An angle-dependent inverse-square term in two dimensions

(a) In polar coordinates in two dimensions, let K = −∇² − 2/r + V(θ)/r² with V = 3 + (1/2) cos θ − (1/10) cos 2θ (ħ²/2m = 1). Decide whether K is bounded below, and if so enclose its lowest energy E₀.
(b) As in (a), with V = 3 + cos θ − (1/10) cos 2θ.
(c) As in (a), with V = 4 + 2 cos θ − (1/10) cos 2θ.

Bounds are rounded outwards (lower ones down, upper ones up). Gaps and percentages come from the rounded numbers as printed.

(a) Let Λ be the lowest level of the angular operator H = −d²/dθ² + V. The radial problem has Λ/r², so by Hardy's inequality K is bounded below if Λ > 0, and not if Λ < 0. The ground state of H has no node, so work among states even in θ. With c = cos θ ∈ [−1, 1], V = −c²/5 + c/2 + 31/10.

For real W(θ), integrating ‖ψ′ + Wψ‖² by parts gives H = A†A + U, with A = d/dθ + W and U = V + W′ − W². As A†A ≥ 0, Λ ≥ inf U, and a number lies under U if the difference can be written with no negative term. With W = a sin θ, U = (a² − 1/5)c² + (a + 1/2)c + 31/10 − a², and inf U is largest near a = −0.472. For W = −(19/40) sin θ,
  W′ = −19c/40 and W² = 361/1600 − 361c²/1600
  U = 41c²/1600 + c/40 + 4599/1600
  U − 4589/1600 = 41c²/1600 + c/40 + 1/160 = (41/1600)(c + 20/41)² + 1/6560 ≥ 0
so Λ ≥ 4589/1600 > 2.86812.

Take ψ = 1 − c/2 + c²/8, so that ψ′ = (1/2 − c/4) sin θ. Averaging over the normalized measure, ⟨cⁿ⁺²⟩/⟨cⁿ⟩ = (n + 1)/(n + 2) and odd moments vanish, so ⟨c²⟩ = 1/2, ⟨c⁴⟩ = 3/8 and ⟨c⁶⟩ = 5/16. Then
  norm = ⟨c⁴/64 − c³/8 + c²/2 − c + 1⟩ = 3/512 + 1/4 + 1 = 643/512
  kinetic = ⟨−c⁴/16 + c³/4 − 3c²/16 − c/4 + 1/4⟩ = −3/128 − 3/32 + 1/4 = 17/128
  potential = ⟨−c⁶/320 + 21c⁵/640 − 73c⁴/640 + c³/16 + 17c²/20 − 13c/5 + 31/10⟩ = −1/1024 − 219/5120 + 17/40 + 31/10 = 557/160
and Λ ≤ (17/128 + 557/160)/(643/512) = 9252/3215 < 2.87777.

So K is bounded below. Its Friedrichs extension has E₀ = −4/(1 + 2√Λ)², which increases with Λ: E₀ ≥ −4/(1 + 2√(4589/1600))² > −0.20783 and E₀ ≤ −4/(1 + 2√(9252/3215))² < −0.20729.

So −0.20783 ≤ E₀ ≤ −0.20729, a gap of 0.26% of the binding energy. Numerically (uncertified) E₀ ≈ −0.207299. On the same scale the lower bound misses it by 0.26%, and the upper by 0.0043%.

(b) With c = cos θ ∈ [−1, 1], V = −c²/5 + c + 31/10.

With W = (bc + a) sin θ, U = b²c⁴ + 2abc³ + (a² − b² + 2b − 1/5)c² + (−2ab + a + 1)c − a² − b + 31/10, and inf U is largest near a = −0.780 and b = −0.0973. For W = (−2c/25 − 19/25) sin θ,
  W′ = −4c²/25 − 19c/25 + 2/25 and W² = −4c⁴/625 − 76c³/625 − 357c²/625 + 76c/625 + 361/625
  U = 4c⁴/625 + 76c³/625 + 132c²/625 + 74c/625 + 3253/1250
  U − 129/50 = (c + 1)[(18/175)(c + 7/15)² + c²(4c/625 + 54/4375)] ≥ 0
so Λ ≥ 129/50 = 2.58.

Take ψ = 1 − 7c/8 + c²/4, so that ψ′ = (7/8 − c/2) sin θ. Averaging over the normalized measure, ⟨cⁿ⁺²⟩/⟨cⁿ⟩ = (n + 1)/(n + 2) and odd moments vanish, so ⟨c²⟩ = 1/2, ⟨c⁴⟩ = 3/8 and ⟨c⁶⟩ = 5/16. Then
  norm = ⟨c⁴/16 − 7c³/16 + 81c²/64 − 7c/4 + 1⟩ = 3/128 + 81/128 + 1 = 53/32
  kinetic = ⟨−c⁴/4 + 7c³/8 − 33c²/64 − 7c/8 + 49/64⟩ = −3/32 − 33/128 + 49/64 = 53/128
  potential = ⟨−c⁶/80 + 3c⁵/20 − 159c⁴/320 + 83c³/320 + 1263c²/640 − 177c/40 + 31/10⟩ = −1/256 − 477/2560 + 1263/1280 + 31/10 = 1995/512
and Λ ≤ (53/128 + 1995/512)/(53/32) = 2207/848 < 2.60260.

So K is bounded below. Its Friedrichs extension has E₀ = −4/(1 + 2√Λ)², which increases with Λ: E₀ ≥ −4/(1 + 2√(129/50))² = −4/(1 + √258/5)² > −0.22542 and E₀ ≤ −4/(1 + 2√(2207/848))² < −0.22392.

So −0.22542 ≤ E₀ ≤ −0.22392, a gap of 0.67% of the binding energy. Numerically (uncertified) E₀ ≈ −0.223947. On the same scale the lower bound misses it by 0.66%, and the upper by 0.012%.

(c) With c = cos θ ∈ [−1, 1], V = −c²/5 + 2c + 41/10.

With W = (bc + a) sin θ, U = b²c⁴ + 2abc³ + (a² − b² + 2b − 1/5)c² + (−2ab + a + 2)c − a² − b + 41/10, and inf U is largest near a = −1.17 and b = −0.194. For W = (−7c/32 − 19/16) sin θ,
  W′ = −7c²/16 − 19c/16 + 7/32 and W² = −49c⁴/1024 − 133c³/256 − 1395c²/1024 + 133c/256 + 361/256
  U = 49c⁴/1024 + 133c³/256 + 3711c²/5120 + 75c/256 + 3723/1280
  U − 459/160 = (c + 1)[(2187/5440)(c + 17/54)² + c²(49c/1024 + 6063/87040)] ≥ 0
so Λ ≥ 459/160 = 2.86875.

Take ψ = 1 − 7c/5 + 3c²/5, so that ψ′ = (7/5 − 6c/5) sin θ. Averaging over the normalized measure, ⟨cⁿ⁺²⟩/⟨cⁿ⟩ = (n + 1)/(n + 2) and odd moments vanish, so ⟨c²⟩ = 1/2, ⟨c⁴⟩ = 3/8 and ⟨c⁶⟩ = 5/16. Then
  norm = ⟨9c⁴/25 − 42c³/25 + 79c²/25 − 14c/5 + 1⟩ = 27/200 + 79/50 + 1 = 543/200
  kinetic = ⟨−36c⁴/25 + 84c³/25 − 13c²/25 − 84c/25 + 49/25⟩ = −27/50 − 13/50 + 49/25 = 29/25
  potential = ⟨−9c⁶/125 + 132c⁵/125 − 629c⁴/250 − c³/125 + 1789c²/250 − 237c/25 + 41/10⟩ = −9/400 − 1887/2000 + 1789/500 + 41/10 = 839/125
and Λ ≤ (29/25 + 839/125)/(543/200) = 2624/905 < 2.89945.

So K is bounded below. Its Friedrichs extension has E₀ = −4/(1 + 2√Λ)², which increases with Λ: E₀ ≥ −4/(1 + 2√(459/160))² > −0.20780 and E₀ ≤ −4/(1 + 2√(2624/905))² < −0.20609.

So −0.20780 ≤ E₀ ≤ −0.20609, a gap of 0.83% of the binding energy. Numerically (uncertified) E₀ ≈ −0.206239. On the same scale the lower bound misses it by 0.76%, and the upper by 0.072%.